Bounds on ⟨1/r₂⟩ and ⟨p₁·p₂⟩ in the lowest S state of charges −2, −1, +6 with masses 1, 1, ∞

Particles 1, 2 and 3 have charges −2, −1, +6 and masses 1, 1, ∞, and move in continuous space. With ħ = 1,
H = p₁²/2 + p₂²/2 − 12/r₁ − 6/r₂ + 2/r₁₂,
where r₁ and r₂ are measured from particle 3.
The S sector has L = 0 and even parity. Enclose ⟨1/r₂⟩ and ⟨p₁·p₂⟩ in the lowest S state of the exact problem.

Bounds and intervals are rounded outwards (lower ends down, upper ends up). Percentages come from the printed bounds.

Let E(h) be the sector's lowest level for H + hO. The exact state of H is a trial function for it, so E(h) ≤ E(0) + h⟨O⟩, and for h > 0
(E(h) − E(0))/h ≤ ⟨O⟩ ≤ (E(0) − E(−h))/h.
Both sides need lower bounds on E(±h), but only an upper bound on E(0), which Rayleigh–Ritz gives. The lower bounds are Temple's E ≥ ⟨H⟩ − σ²/(ρ − ⟨H⟩), with σ² the variance of Lehmann's optimal function. The number ρ bounds the second level of H ± hO from below. It comes from a comparison atom with a fixed centre, by Bazley's projection, which replaces 1/r₁₂ by the inverse of the matrix of r₁₂ on a few hydrogenic states. If each energy is enclosed to within δ, then for small h the interval's width is about |E″|h + 2δ/h, and the two errors balance at h = √(2δ/|E″|). There is no bound where no trial function gets below ρ at one of ±h.

O = 1/r₂ in the S state. The functions are
ψ = P(Ω) exp(−12r₁ − 6.8r₂) + P(Ω − 1) exp(−20r₁ − 20r₂),
where each P(n) is any polynomial of degree n in r₁, r₂, r₁₂ (absent for n < 0).
h | ⟨O⟩ at Ω = 3 (30 terms, 0.3 s) | ⟨O⟩ at Ω = 4 (55 terms, 1 s) | ⟨O⟩ at Ω = 6 (140 terms, 9 s)
0.2 | [4.48, 4.86] | [4.54, 4.80] | [4.55, 4.79]
0.06 | [4.40, 4.93] | [4.60, 4.74] | [4.633, 4.706]
0.02 | [3.9, 5.4] | [4.57, 4.77] | [4.655, 4.683]
0.006 | [2.4, 7.0] | [4.40, 4.94] | [4.659, 4.679]
0.002 | [−3, 12] | [3.8, 5.5] | [4.650, 4.689]
0.0006 | [−18, 28] | [2.0, 7.4] | [4.60, 4.73]
At h = −0.006, H + hO = 0.5p₁² + 0.5p₂² − 12/r₁ − 6.006/r₂ + 2/r₁₂. Without the repulsion its second level is 1s2s at −76.509, and projecting on 7 states gives −74.377, which rounds down to ρ = −74.38. The last column's entry at h = 0.006 comes from E(−0.006) ≥ −81.205644, E(0) ≤ −81.177570 and E(0.006) ≥ −81.149611, and the others likewise from bounds that aren't shown. The Ritz functions themselves give ⟨O⟩ = 4.672, 4.670 and 4.669, uncertified. Second differences of Ritz values give |E″| ≈ 1.2, so the balance predicts h ≈ 0.15 at Ω = 3 (δ = 0.013), h ≈ 0.052 at Ω = 4 (δ = 0.0016) and h ≈ 0.0077 at Ω = 6 (δ = 3.6e-5).

O = p₁·p₂ in the S state.
h | ⟨O⟩ at Ω = 3 (30 terms, 0.3 s) | ⟨O⟩ at Ω = 4 (55 terms, 1 s) | ⟨O⟩ at Ω = 6 (140 terms, 10 s)
0.1 | no bound | no bound | no bound
0.03 | [0.3, 2.0] | [0.74, 1.35] | [0.79, 1.27]
0.01 | [−0.5, 2.7] | [0.79, 1.29] | [0.94, 1.12]
0.003 | [−3.6, 5.8] | [0.4, 1.7] | [0.994, 1.066]
0.001 | [−13, 15] | [−0.6, 2.7] | [0.986, 1.074]
0.0003 | [−44, 47] | [−5, 7] | [0.90, 1.16]
At h = −0.003, |p₁·p₂| ≤ (p₁² + p₂²)/2 gives H + hO ≥ 0.4985p₁² + 0.4985p₂² − 12/r₁ − 6/r₂ + 2/r₁₂. Without the repulsion its second level is 1s2s at −76.73, and projecting on 7 states gives −74.60, so ρ = −74.6. The last column's entry at h = 0.003 comes from E(−0.003) ≥ −81.180766, E(0) ≤ −81.177570 and E(0.003) ≥ −81.174588, and the others likewise from bounds that aren't shown. The Ritz functions themselves give ⟨O⟩ = 1.032, 1.030 and 1.029, uncertified. Second differences of Ritz values give |E″| ≈ 16, so the balance predicts h ≈ 0.040 at Ω = 3 (δ = 0.013), h ≈ 0.014 at Ω = 4 (δ = 0.0016) and h ≈ 0.0021 at Ω = 6 (δ = 3.6e-5).

What follows, from the best two ends in each table.
4.659 ≤ ⟨1/r₂⟩ ≤ 4.679, a width of 0.43% of its midpoint. By Jensen's inequality ⟨r₂⟩ ≥ 0.213.
0.994 ≤ ⟨p₁·p₂⟩ ≤ 1.066, a width of 7.0% of its midpoint. The two momenta are provably positively correlated.